Classical Heisenberg spins on the honeycomb lattice, with J₁, J₃ and J₄

The infinite honeycomb lattice consists of the integer points (x, y) with x − y not divisible by 3, with metric R² = x² + xy + y². Each site has a classical unit vector S in three dimensions, and H = Σ J Sᵢ·Sⱼ, counting each pair once, with couplings labelled by symmetry class.

class | R² | example | pairs per site
1 | 1 | (1,0) to (0,1) | 3/2
3 | 4 | (−1,0) to (1,0) | 3/2
4 | 7 | (−2,0) to (0,1) | 3

Bound the ground-state energy per site, E₀, for (J₁, J₃, J₄) = (−5, 3, −3), (5, −3, 2), (8, −1, −1) and (3, 1, −1).

Decimal bounds are rounded outwards (lower ones down, upper ones up). Gaps come from the printed bounds.

The Luttinger–Tisza method relaxes |S| = 1 on every site to ⟨|S|²⟩ = 1 on average. The energy is then a quadratic form in Fourier modes, so E₀ ≥ min λ(k), where λ is the lowest eigenvalue of Λ = ½ Σ J e^(ik·r), summed over the separations r from one sublattice to another. Here k·r = ux + vy, and the sublattices are those of (0,1) and (1,0). The nonzero upper entries are
Λ₁₂ = (1/2)J₁(e^(i(u−v)) + e^(iv) + e^(−iu)) + (1/2)J₃(e^(2iu) + e^(−2iv) + e^(i(−2u+2v))) + (1/2)J₄(e^(i(3u−2v)) + e^(i(2u−3v)) + e^(i(u+2v)) + e^(i(−u+3v)) + e^(i(−2u−v)) + e^(i(−3u+v)))

Symmetric points of the zone, with some exact eigenvalues, are:
k₁ = (0°, 0°): (−3J₁ − 3J₃ − 6J₄)/2, (3J₁ + 3J₃ + 6J₄)/2
k₂ = (120°, 0°): 0 (×2)
k₃ = (120°, 60°): (3J₃ − J₁ − 2J₄)/2, (J₁ − 3J₃ + 2J₄)/2

For (−5, 3, −3), in terms of each class's mean C = ⟨Sᵢ·Sⱼ⟩, the energy per site is E = −(15/2)C₁ + (9/2)C₃ − 9C₄ ≥ −21. A squared sum of the spins a, b, c, … of a cluster is never negative, and averaging it over the cluster's symmetry images constrains these means. Brackets give the classes of its pairs. Elaborate squares can do better than simple ones, but are listed only where they match the best bound from λ.
On the 4-site cluster a (1,0), b (2,0), c (0,1), d (1,2) [ab, ac in class 1; bc, bd, cd in a further class 2, with R² = 3; ad in 3], ⟨|3a − 2b − 2c + d|²⟩ = 18 − 24C₁ + 6C₃, so L₁ = 3 − 4C₁ + C₃ ≥ 0.
On the 4-site cluster a (1,0), b (0,1), c (3,1), d (0,2) [ab, bd in 1; ad in 2; ac, cd in 4; bc in a further class 5, with R² = 9], ⟨|b + 3c − 2a − 2d|²⟩ = 18 − 8C₁ − 24C₄ + 8C₂ + 6C₅, so 9 − 4C₁ − 12C₄ + 4C₂ + 3C₅ ≥ 0. On a (1,0), b (2,0), c (0,1), d (3,1), e (0,2), f (1,3) [ab, ac, ce in 1; ae, bc, bd, ef in 2; be, df in 3; ad, bf, cf, de in 4; af, cd in 5], ⟨|a + 2b + c − 3d + 2e − 3f|²⟩ = 28 + 10C₁ + 26C₃ − 36C₄ − 16C₂ − 12C₅, so 14 + 5C₁ + 13C₃ − 18C₄ − 8C₂ − 6C₅ ≥ 0. Adding these two with weights 2 and 1 cancels C₂ and C₅ and leaves L₂ = 32 − 3C₁ + 13C₃ − 42C₄ ≥ 0. So E + 12 = (12/7)L₁ + (3/14)L₂ ≥ 0.
In floating point, λ = −12, 0, −10 at the symmetric points. The least found is −12, at k₁.
Collinear spins at azimuth k·r + φ on the site at r (one φ for each sublattice), with k = (0°, 0°), φ = (0°, 0°), all at polar angle 90° (as whenever none is given), have C = (1, 1, 1) and E = −12. So E₀ = −12. Relative to the size of the upper bound, the gaps were 75% (bonds) and 0 (squares).

For (5, −3, 2), E = (15/2)C₁ − (9/2)C₃ + 6C₄ ≥ −18.
On the rectangle a (0,−1), b (−1,0), c (1,0), d (0,1) [ab, cd in 1; ac, bd in 2; ad, bc in 3], ⟨|a + b − c − d|²⟩ = 4 + 4C₁ − 4C₃ − 4C₂, so 1 + C₁ − C₃ − C₂ ≥ 0. On a (1,−1), b (1,0), c (2,0), d (−1,1), e (0,1), f (0,2) [ab, bc, be, de, ef in 1; ac, ae, bd, bf, ce, df in 2; ad, cf in 3; af, cd in 4], ⟨|a + 2b + c + d + 2e + f|²⟩ = 12 + 24C₁ + 4C₃ + 4C₄ + 20C₂, so 3 + 6C₁ + C₃ + C₄ + 5C₂ ≥ 0. Adding these two with weights 5 and 1 cancels C₂ and leaves L₃ = 8 + 11C₁ − 4C₃ + C₄ ≥ 0.
On a (1,0), b (0,1), c (3,1), d (0,2) [ab, bd in 1; ad in 2; ac, cd in 4; bc in 5], ⟨|a + b + c + d|²⟩ = 4 + 4C₁ + 4C₄ + 2C₂ + 2C₅, so 2 + 2C₁ + 2C₄ + C₂ + C₅ ≥ 0. On a (1,−1), b (−1,0), c (2,0), d (0,1), e (0,2) [de in 1; ab, ac, ad, bd, cd in 2; ce in 3; ae, be in 4; bc in 5], ⟨|a + b − c + d + 2e|²⟩ = 8 + 4C₁ − 4C₃ + 8C₄ + 2C₂ − 2C₅, so 4 + 2C₁ − 2C₃ + 4C₄ + C₂ − C₅ ≥ 0. On a (1,0), b (2,0), c (0,1), d (3,1), e (0,2), f (1,3) [ab, ac, ce in 1; ae, bc, bd, ef in 2; be, df in 3; ad, bf, cf, de in 4; af, cd in 5], ⟨|a − b + c + 2d + 2e − f|²⟩ = 12 + 4C₁ − 8C₃ + 12C₄ − 6C₂ + 2C₅, so 6 + 2C₁ − 4C₃ + 6C₄ − 3C₂ + C₅ ≥ 0. Adding these three with weights 1, 2 and 1 cancels C₂ and C₅ and leaves 16 + 8C₁ − 8C₃ + 16C₄ ≥ 0, or L₄ = 2 + C₁ − C₃ + 2C₄ ≥ 0. So E + 9 = (3/7)L₃ + (39/14)L₄ ≥ 0.
Here λ = −9, 0, −9 at the symmetric points. The least found is −9, at k₁ and k₃.
Collinear spins with k = (0°, 0°), φ = (0°, 180°) have C = (−1, −1, −1) and E = −9. So E₀ = −9. The gaps were 100% (bonds) and 0 (squares). The lower bound used only ⟨|S|²⟩ = 1, so it holds for every mode. The uniform mode has eigenvalue 9, so at magnetization M, E ≥ −9 + 18M², and a field h ≥ 36, which adds −hM, saturates the spins.

For (8, −1, −1), E = 12C₁ − (3/2)C₃ − 3C₄ ≥ −33/2.
On a (0,−1), b (1,0), c (2,0), d (0,1) [bc, bd in 1; ab, cd in 2; ad in 3; ac in 4], ⟨|b + c + d − a|²⟩ = 4 + 4C₁ − 2C₃ − 2C₄, so L₅ = 2 + 2C₁ − C₃ − C₄ ≥ 0.
On a (1,0), b (2,0), c (−1,1), d (0,2), e (1,2) [ab, de in 1; ac, ad, be, cd in 2; ae, bd in 3; bc, ce in 4], L₆ = ⟨|a + b − c + d + e|²⟩ = 5 + 4C₁ + 4C₃ − 4C₄ ≥ 0. So E + 597/56 = (9/14)L₃ + (9/7)L₅ + (33/56)L₆ ≥ 0.
Here λ = −15/2, 0, −9/2 at the symmetric points. The least found is −9.2131, at k = (50.3°, 0°). A grid of N steps along each reciprocal period misses at most B(2π/N)²/8, where B sums bounds on Λ's second derivatives in those phases. With B = 52/3, the grids N = 8, 64, 8192 (refined only where needed, in interval arithmetic) have the least λ = −9.1788, −9.2129, −9.21305, and so prove E₀ ≥ −10.6, −9.234, −9.2131, in 0.1 s.
Coplanar spins with k = (50.3°, 0°), φ = (0°, 180°) have C = (−0.75918, −0.21070, 0.13965) and E ≤ −9.2130. So −9.2131 ≤ E₀ ≤ −9.2130. The gaps were 79% (bonds), 16% (squares) and 0.0011% (Luttinger–Tisza, all from the grid and rounding).

For (3, 1, −1), E = (9/2)C₁ + (3/2)C₃ − 3C₄ ≥ −9. Better, E + 137/28 = (1/14)L₃ + (9/14)L₅ + (17/28)L₆ ≥ 0.
Here λ = −3, 0, −1 at the symmetric points. The least found is −4.2426, at k = (30°, −30°). With B = 14, the grids N = 8, 64, 8192 each have the least λ = −4.2426, and so prove E₀ ≥ −5.4, −4.260, −4.2427.
Coplanar spins with k = (60°, 30°), φ = (0°, −165°) have C = (−0.7071, −0.2357, 0.2357) and E ≤ −4.2426. So −4.2427 ≤ E₀ ≤ −4.2426. The gaps were 112% (bonds), 15% (squares) and 0.0024% (Luttinger–Tisza, all from the grid and rounding).